Building the Kantorovich potential of three electrons on 8 sites of a face-centred cubic lattice

A finite lattice model has three electrons, at most one per site. With coordinates in units of 1/√2, the sites are A (1,1,0), B (2,2,0), C (1,3,0), D (1,2,1), E (2,0,2), F (1,1,2), G (2,2,2), H (0,1,3). The Coulomb pair energy 60/r is rounded to w = 60, 42, 35, 30, 27, 23 at squared distances r² = 1, 2, 3, 4, 5, 7. The mean occupations are ρ = A 0.6, B 0.4, C 0.4, D 0.6, E 0.2, F 0.2, G 0.2, H 0.4. A plan is a mixture of configurations (lists of occupied sites) with these means, and V is the least mean repulsion of any plan. No quantum state with these occupations has less.

The pair energies are
   B  C  D  E  F  G  H
A 60 42 60 35 42 35 27
B    60 60 30 35 42 23
C       60 23 30 35 23
D          35 60 60 35
E             60 42 35
F                60 60
G                   35

Given any potential u on the sites, call a configuration's repulsion minus its sum of u its net energy. If c is the lowest of the 56 net energies, averaging gives V ≥ c + Σ u_i ρ_i. Start from the Fermi–Amaldi potential, 2/3 of Σ_{j≠i} w_ij ρ_j, rounded: u = A 73, B 84, C 75, D 86, E 65, F 90, G 81, H 54. The lowest are ACF, BCF, with c = 114 − 73 − 75 − 90 = −124, so V ≥ −124 + 227.8 = 103.8.

If every lowest configuration has at most k electrons in a set S, but ρ(S) > k, raising u on S by δ gains δ(ρ(S) − k), until a fuller configuration ties. Each step scans many sets for an S with a large gain. It lists the configurations that are lowest, then one that ties with them soonest and its present net energy.
1. S = D has ρ = 0.6 but gets none from ACF, BCF. BDE has 1 there, at 125 − 84 − 86 − 65 = −110, so δ = 14. Now u = (73, 84, 75, 100, 65, 90, 81, 54), c = −124, V ≥ 112.2.
2. S = AD has ρ = 1.2 but gets at most 1 from ACF, BCF, BDE. ADE has 2 there, at 130 − 73 − 100 − 65 = −108, so δ = 16. Now u = (89, 84, 75, 116, 65, 90, 81, 54), c = −140, V ≥ 115.4.
3. S = GH has ρ = 0.6 but gets none from ACF, ADE, BDE. ADH has 1 there, at 122 − 89 − 116 − 54 = −137, so δ = 3. Now u = (89, 84, 75, 116, 65, 90, 84, 57), c = −140, V ≥ 117.2.
4. S = G has ρ = 0.2 but gets none from ACF, ADE, ADH, BDE. ACG has 1 there, at 112 − 89 − 75 − 84 = −136, so δ = 4. Now u = (89, 84, 75, 116, 65, 90, 88, 57), c = −140, V ≥ 118.
5. S = BCH has ρ = 1.2 but gets at most 1 from ACF, ACG, ADE, ADH, BDE. BDH has 2 there, at 118 − 84 − 116 − 57 = −139, so δ = 1. Now u = (89, 85, 76, 116, 65, 90, 88, 58), c = −141, V ≥ 118.2.

The lowest configurations can now be mixed into ρ, and such a plan attains the bound:
probability | configuration | repulsion | sum of u
0.2 | ACF | 42 + 42 + 30 = 114 | 255
0.2 | ACG | 42 + 35 + 35 = 112 | 253
0.2 | ADH | 60 + 27 + 35 = 122 | 263
0.2 | BDE | 60 + 30 + 35 = 125 | 266
0.2 | BDH | 60 + 23 + 35 = 118 | 259
Hence V = 0.2·114 + 0.2·112 + 0.2·122 + 0.2·125 + 0.2·118 = 118.2, which is 53.04 below the mean field, Σ_{i<j} w_ij ρ_i ρ_j = 171.24. Relative to that 53.04, the gap was 27% initially, 11% after step 1, 1.9% after step 3 and 0.38% after step 4.

Since c doesn't depend on ρ, the same u is a tangent bound for every other density:
charge moved | tangent bound | exact | an optimal plan
0.2 from E to B | 118.2 + 0.2·20 = 122.2 | 128.4 | 0.4 BDH + 0.2 ABD + 0.2 ACF + 0.2 ACG
0.2 from G to A | 118.2 + 0.2·1 = 118.4 | 126.6 | 0.2 ABH + 0.2 ACD + 0.2 ACF + 0.2 ADH + 0.2 BDE
0.2 from G to H | 118.2 − 0.2·30 = 112.2 | 114.2 | 0.2 ACF + 0.2 ACH + 0.2 ADH + 0.2 BDE + 0.2 BDH
0.6 from A to F | 118.2 + 0.6·1 = 118.8 | 130.6 | 0.2 BDF + 0.2 BFH + 0.2 CDF + 0.2 CFG + 0.2 DEH